Quenched free energy of a disordered antiferromagnetic Ising chain in a field

Ising spins ± sit on an infinite chain. A step adds a spin, with weight x if it differs from the last one, times u if it is +. Steps are independently of type A with x = 4 or B with x = 1, equally likely, and u = 2 throughout. Bound γ = lim ⟨ln Z⟩/N = −βf per step.

Bounds are rounded outwards (lower ones down, upper ones up), and the gaps between them come from the printed numbers.

The state is the last spin, + or −. From the old state (row) to the new (column), the transfer matrices are A = [2 4; 8 1] and B = [2 1; 2 1].

By Jensen, averaging Z itself bounds γ from above: (1/2)A + (1/2)B = [4 5; 10 2]/2 has the characteristic polynomial 2λ² − 6λ − 21 and top eigenvalue (3 + √51)/2 ≈ 5.0707, so γ ≤ 1.6235. Multiplying each type's matrix by some c > 0 only adds ⟨ln c⟩ to γ, but can improve this annealed bound (Morita). Annealing shifts the types' frequencies to 0.707 and 0.293, and c = (2, 5) counters that. It gives [14 13; 26 7]/2, with eigenvalue (21 + √1401)/4 ≈ 14.6075, and subtracting (1/2) ln 2 + (1/2) ln 5 leaves γ ≤ 1.5303. Such weights on runs of 2, 3 and 4 steps give 1.5300057, 1.5300026 and 1.5300021. From below, ln Z is convex in the entries' logarithms, so each entry may be replaced by its geometric mean: [2 2; 4 1] has eigenvalue 4.3723, and γ ≥ 1.4752.

End the product of matrices with the column e = (3, 4), which doesn't change γ. A step M after the k steps W multiplies Z by a weighted mean of the ratios of WMe's components to We's, whatever came earlier. So the mean logarithms of the least and greatest ratio bound γ.
k = 0: Ae = (22, 28): 7 to 22/3; Be = (10, 10): 5/2 to 10/3. So (1/2) ln 7 + (1/2) ln(5/2) ≤ γ ≤ (1/2) ln(22/3) + (1/2) ln(10/3), or 1.431 ≤ γ ≤ 1.599.
k = 1: AAe = (156, 204): 78/11 to 51/7; ABe = (60, 90): 30/11 to 45/14; BAe = (72, 72): 36/5; BBe = (30, 30): 3. So (1/4) ln(78/11) + (1/4) ln(30/11) + (1/4) ln(36/5) + (1/4) ln 3 ≤ γ ≤ (1/4) ln(51/7) + (1/4) ln(45/14) + (1/4) ln(36/5) + (1/4) ln 3, or 1.508 ≤ γ ≤ 1.557.
k = 2: AAAe = (1128, 1452): 121/17 to 94/13; AABe = (480, 570): 95/34 to 40/13; ABAe = (432, 648): 36/5; ABBe = (180, 270): 3; BAAe = (516, 516): 43/6; BABe = (210, 210): 35/12; BBAe = (216, 216): 36/5; BBBe = (90, 90): 3. So 1.521 ≤ γ ≤ 1.536.
k = 3: AAAAe = (8064, 10476): 336/47 to 873/121; AAABe = (3240, 4410): 135/47 to 735/242; AABAe = (3456, 4104): 36/5; AABBe = (1440, 1710): 3; ABAAe = (3096, 4644): 43/6; ABABe = (1260, 1890): 35/12; ABBAe = (1296, 1944): 36/5; ABBBe = (540, 810): 3; BAAAe = (3708, 3708): 309/43; BAABe = (1530, 1530): 255/86; BABAe = (1512, 1512): 36/5; BABBe = (630, 630): 3; BBAAe = (1548, 1548): 43/6; BBABe = (630, 630): 35/12; BBBAe = (648, 648): 36/5; BBBBe = (270, 270): 3. So 1.5282 ≤ γ ≤ 1.5323.

Gaps are relative to the plain annealed bound's excess over the last row's midpoint, 0.0935.
k | sequences | γ ≥ | γ ≤ | gap | time
3 | 16 | 1.5282 | 1.5323 | 4.4% | <0.01 s
4 | 32 | 1.5293 | 1.5306 | 1.4% | <0.01 s
5 | 64 | 1.52985 | 1.53020 | 0.37% | <0.01 s
6 | 128 | 1.52994 | 1.53005 | 0.12% | <0.01 s
7 | 256 | 1.529989 | 1.530019 | 0.032% | <0.01 s
8 | 512 | 1.5299970 | 1.5300056 | 0.0092% | <0.01 s
10 | 2,048 | 1.53000150 | 1.53000223 | 0.00078% | 0.01 s

The periodic chain AB = [12 6; 18 9] grows at 1.5223 per step, below γ. Long pure stretches, with eigenvalues (3 + √129)/2 and 3, give 1.5349, above γ.